Two-electron density-matrix bounds for NaSeH with Na–Se–H at 165°, (6e, 8o)

The model geometry is Cs, with these bond lengths in Å: Na–Se 2.60; Se–H 1.48. Angle: H–Se–Na 89°. From there the angle Na–Se–H is set to 165°. H is the Coulomb Hamiltonian of 6 electrons in the 8 natural orbitals of a ¹A′ CASSCF/cc-pVDZ solution, with 20 inner orbitals (15 a′, 5 a″) kept full. This finite model is defined by its integrals in double precision, and its lower bounds say nothing about the continuum.

Orbitals (Cs labels; main atomic weights; outer means beyond the valence shells):
1 (a″): Se 4pπ
2 (a′): Se 4p
3 (a′): σ(Se–H); Se 4p 57%, H 1s 40%
4 (a′): σ*(Se–H); H 1s 45%, Se 4p 36%, non-valence 10%
5 (a″), 6 (a′), 7 (a′), 8 (a′): outer Se d

The determinant Φ with occupations |22200000⟩ lies at −2562.2725 hartree. E is H's lowest singlet eigenvalue, in millihartree (mEh) from there, and −E will be called the correlation energy. How closely does each positivity condition bound E, and what does it forbid?

Energy bounds are rounded outwards (lower ones down, upper ones up). The gaps and percentages that follow come from the printed numbers, and are rounded down where marked ≥.

⟨H⟩ is linear in the one- and two-electron density matrices (the moments), so its minimum under conditions that every state obeys is a lower bound, here certified in interval arithmetic. The minimizing moments are called the optimum. With annihilators a, occupations n = a†a and their total N, ⟨B†B⟩ ≥ 0 for any linear combination B of monomials aa (D), a†a† (Q) or a†a (G). For aaa (T1) or a†aa (T2), the three-electron terms cancel in ⟨B†B + BB†⟩ ≥ 0. The moments are spin-invariant, and obey the sum rules ⟨X(N − 6)⟩ = ⟨XS_z⟩ = 0 for X = 1 or a†a. So the 6 electrons form 6 singlet and 9 triplet pairs, and the 10 holes 15 and 30. The 616 distinct moments fill blocks of these sizes.
operators | A′ | A″
D, Q, spin 0 | 24 | 12
D, Q, spin 1 | 16 | 12
G, spin 0 | 40 | 24
G, spin 1 | 40 | 24
T1, spin 1/2 | 94 | 74
T1, spin 3/2 | 26 | 30
T2, spin 1/2 | 288 | 224
T2, spin 3/2 | 120 | 104

H couples Φ by V = 124 mEh to a function with occupations |22020000⟩ that lies Δ = 1027 above it, so those two alone reach about Δ/2 − √(V² + Δ²/4) = −15. Full CI (616 ¹A′ functions) gives a state Ψ with the leading weights |22200000⟩ 0.960, |22020000⟩ 0.012, |11201100⟩ 0.0036, |21110010⟩ 0.0030, |11211000⟩ 0.0019, |20200020⟩ 0.0017 and occupations 1.981, 1.973, 1.964, 0.036, 0.014, 0.014, 0.011, 0.006. Ψ proves E ≤ −61.1723 and is numerically exact, so a lower bound's gap to that is its own slack. Among cheaper upper bounds, CISD (76 functions) gives −59.55, CISDT (242 functions) gives −59.86 and CISDTQ (471 functions) gives −61.1605.

In the ladder, Pauli caps each spin orbital at one electron. An eigenvalue is the least value of a condition's mean square over B with coefficients of norm 1, and the last column has those below −10⁻⁵ of the next two conditions, at each optimum.
conditions | E ≥ | gap | gap over −E | seconds | eigenvalues
D | −921 | 859.8277 | 1406% | 0.3 | Q −2.0, G −5.8
D+Pauli | −541 | 479.8277 | 784% | 0.3 | Q −1.0, G −2.4
DQ | −251.6 | 190.4277 | 311% | 0.3 | G −0.43, T1 −0.12
DG | −72.11 | 10.9377 | 18% | 0.5 | Q −0.028, T1 −0.027
DQG | −69.74 | 8.5677 | 14% | 0.6 | T1 −0.0054, T2 −0.0087
DQG+T1 | −65.79 | 4.6177 | 7.5% | 1.5 | T2 −0.0032
DQG+T2 | −61.2941 | 0.1218 | 0.20% | 8.7 | –
DQG+T1+T2 | −61.2941 | 0.1218 | 0.20% | 8.6 | –

D alone lets orbital 2 [Se 4p] hold 2.77 electrons, and Pauli closes 44% of the D gap.

The D+Pauli optimum violates Q, for example on orbital 2 [Se 4p]. For B = a†₂↑a†₂↓, B†B = (1−n₂↑)(1−n₂↓) = 1 − n₂↑ − n₂↓ + n₂↑n₂↓ has the mean 0.007 in Ψ, but −0.684 in that optimum. In all, Q closes 60% of the D+Pauli gap. Imposing this inequality alone gives E ≥ −530, or 3.8% of the gain from Q.

The DQ optimum violates G, for example on orbitals 2 [Se 4p] and 3 [σ(Se–H)]. Take B₁ = a†₂↑a₃↑ and B₂ = a†₃↓a₂↓.
rounded mean of | Ψ | DQ
B₁†B₁ = (1−n₂↑)n₃↑ = n₃↑ − n₂↑n₃↑ | 0.012 | −0.011
B₂†B₂ = n₂↓(1−n₃↓) = n₂↓ − n₂↓n₃↓ | 0.016 | −0.012
B₁†B₂ = a†₃↑a₂↑a†₃↓a₂↓ = a†₃↑a†₃↓a₂↓a₂↑ | 0.004 | 0.039
The last column's −0.012 for B₂ is already impossible, and the cross term makes it worse. For B = B₁ − B₂, ⟨B†B⟩ = −0.011 − 0.012 − 2×0.039 = −0.101, against 0.020 in Ψ. In all, G closes 96% of the DQ gap. Imposing this 2×2 block alone gives E ≥ −246.8, or 2.6% of the gain from G. All of G on these 2 orbitals gives E ≥ −238.9, or 7.0% of that gain.

The DG optimum violates Q, for example on orbitals 1 [Se 4pπ], 3 [σ(Se–H)] and 4 [σ*(Se–H)]. Take B₁ = a†₄↑a†₄↓, B₂ = a†₃↑a†₃↓ and B₃ = a†₁↑a†₁↓.
rounded mean of | Ψ | DG
B₁†B₁ = (1−n₄↑)(1−n₄↓) = 1 − n₄↑ − n₄↓ + n₄↑n₄↓ | 0.977 | 0.977
B₂†B₂ = (1−n₃↑)(1−n₃↓) = 1 − n₃↑ − n₃↓ + n₃↑n₃↓ | 0.015 | 0.016
B₃†B₃ = (1−n₁↑)(1−n₁↓) = 1 − n₁↑ − n₁↓ + n₁↑n₁↓ | 0.006 | 0.008
B₁†B₂ = a₄↓a₄↑a†₃↑a†₃↓ = a†₃↑a†₃↓a₄↓a₄↑ | −0.109 | −0.120
B₁†B₃ = a₄↓a₄↑a†₁↑a†₁↓ = a†₁↑a†₁↓a₄↓a₄↑ | −0.025 | −0.049
B₂†B₃ = a₃↓a₃↑a†₁↑a†₁↓ = a†₁↑a†₁↓a₃↓a₃↑ | 0.003 | −0.005
For B = B₁ + 5B₂ + 4B₃, the last column gives ⟨B†B⟩ = 0.977 + 25×0.016 + 16×0.008 − 10×0.120 − 8×0.049 − 40×0.005 = −0.287, against 0.278 in Ψ. In all, Q closes 22% of the DG gap. Imposing this 3×3 block alone gives E ≥ −71.89, or 9.3% of the gain from Q. All of Q on these 3 orbitals gives E ≥ −71.85, or 11% of that gain.

The DQG optimum violates T1, for example on orbitals 1 [Se 4pπ], 2 [Se 4p], 3 [σ(Se–H)] and 5, 7 [outer Se d]. Take B₁ = a₅↑a₃↑a₂↑ and B₂ = a₇↑a₂↑a₁↑ (braces are anticommutators).
rounded mean of | Ψ | DQG
{B₁†, B₁} = n₂↑n₃↑n₅↑ + (1−n₂↑)(1−n₃↑)(1−n₅↑) = 1 − n₂↑ − n₃↑ − n₅↑ + n₂↑n₃↑ + n₂↑n₅↑ + n₃↑n₅↑ | 0.0045 | 0.0059
{B₂†, B₂} = n₁↑n₂↑n₇↑ + (1−n₁↑)(1−n₂↑)(1−n₇↑) | 0.0027 | 0.0005
{B₁†, B₂} = −[n₂↑ + (1−n₂↑)]a†₃↑a†₅↑a₇↑a₁↑ = −a†₃↑a†₅↑a₇↑a₁↑ | 0.0023 | 0.0041
In the last column the cross term's size exceeds the Cauchy–Schwarz limit √(0.0059×0.0005) = 0.0017. For B = B₁ − 2B₂, ⟨B†B + BB†⟩ = 0.0059 + 4×0.0005 − 4×0.0041 = −0.0085, against 0.0061 in Ψ. In all, T1 closes 46% of the DQG gap. Imposing this 2×2 block alone gives E ≥ −69.62, or 3.0% of the gain from T1. All of T1 on these 5 orbitals gives E ≥ −69.55, or 4.8% of that gain.

The DQG optimum violates T2, for example on orbitals 2 [Se 4p], 3 [σ(Se–H)], 4 [σ*(Se–H)] and 7 [outer Se d]. Take B₁ = a†₃↓a₇↓a₃↑ and B₂ = a†₂↑a₄↑a₃↑.
rounded mean of | Ψ | DQG
{B₁†, B₁} = n₃↑(1−n₃↓)n₇↓ + (1−n₃↑)n₃↓(1−n₇↓) = n₃↓ − n₃↑n₃↓ + n₃↑n₇↓ − n₃↓n₇↓ | 0.0047 | 0.0018
{B₂†, B₂} = (1−n₂↑)n₃↑n₄↑ + n₂↑(1−n₃↑)(1−n₄↑) | 0.0055 | 0.0013
{B₁†, B₂} = −[n₃↑ + (1−n₃↑)]a†₂↑a†₇↓a₄↑a₃↓ = −a†₂↑a†₇↓a₄↑a₃↓ | −0.0025 | −0.0028
In the last column the cross term's size exceeds the Cauchy–Schwarz limit √(0.0018×0.0013) = 0.0015. For B = B₁ + B₂, ⟨B†B + BB†⟩ = 0.0018 + 0.0013 − 2×0.0028 = −0.0025, against 0.0052 in Ψ. In all, T2 closes 99% of the DQG gap. Imposing this 2×2 block alone gives E ≥ −69.63, or 1.3% of the gain from T2. All of T2 on these 4 orbitals gives E ≥ −69.20, or 6.4% of that gain.

The DQG+T1 optimum violates T2, for example on orbitals 2 [Se 4p], 3 [σ(Se–H)], 4 [σ*(Se–H)] and 7 [outer Se d]. Take B₁ = a†₃↓a₄↑a₂↑ and B₂ = a†₃↓a₇↑a₃↑.
rounded mean of | Ψ | DQG+T1
{B₁†, B₁} = n₂↑(1−n₃↓)n₄↑ + (1−n₂↑)n₃↓(1−n₄↑) = n₃↓ − n₂↑n₃↓ + n₂↑n₄↑ − n₃↓n₄↑ | 0.02146 | 0.01958
{B₂†, B₂} = n₃↑(1−n₃↓)n₇↑ + (1−n₃↑)n₃↓(1−n₇↑) | 0.00164 | 0.00029
{B₁†, B₂} = [(1−n₃↓) + n₃↓]a†₂↑a†₄↑a₇↑a₃↑ = a†₂↑a†₄↑a₇↑a₃↑ | −0.00306 | −0.00344
In the last column the cross term's size exceeds the Cauchy–Schwarz limit √(0.01958×0.00029) = 0.00238. For B = B₁ + 4B₂, ⟨B†B + BB†⟩ = 0.01958 + 16×0.00029 − 8×0.00344 = −0.00330, against 0.02322 in Ψ. In all, T2 closes 97% of the DQG+T1 gap. Imposing this 2×2 block alone gives E ≥ −65.76, or 0.7% of the gain from T2. All of T2 on these 4 orbitals gives E ≥ −65.64, or 3.3% of that gain.

The optima's moments, here and above, are uncertified. In this selection, n with no arrow counts both spins.
rounded mean of | Ψ | DQG+T1+T2 | DQG+T1 | DQG | DQ
n₁ | 1.981 | 1.981 | 1.976 | 1.974 | 1.852
n₂ | 1.973 | 1.973 | 1.970 | 1.969 | 1.907
n₃ | 1.964 | 1.964 | 1.963 | 1.962 | 1.910
n₄ | 0.036 | 0.037 | 0.041 | 0.039 | 0.089
n₅ | 0.014 | 0.014 | 0.015 | 0.018 | 0.080
n₆ | 0.014 | 0.014 | 0.016 | 0.017 | 0.072
n₇ | 0.011 | 0.011 | 0.013 | 0.015 | 0.071
n₈ | 0.006 | 0.006 | 0.007 | 0.007 | 0.019
a†₄↑a†₄↓a₃↓a₃↑ | −0.109 | −0.109 | −0.111 | −0.117 | −0.232
a†₇↑a†₇↓a₂↓a₂↑ | −0.041 | −0.041 | −0.048 | −0.053 | −0.169
a†₅↑a†₅↓a₁↓a₁↑ | −0.040 | −0.040 | −0.047 | −0.054 | −0.189

So −61.2941 ≤ E ≤ −61.1723. CISD provably holds at least 59.55/69.74 ≥ 85.3% of the correlation energy by DQG, and 59.55/61.2941 ≥ 97.1% by DQG+T1+T2.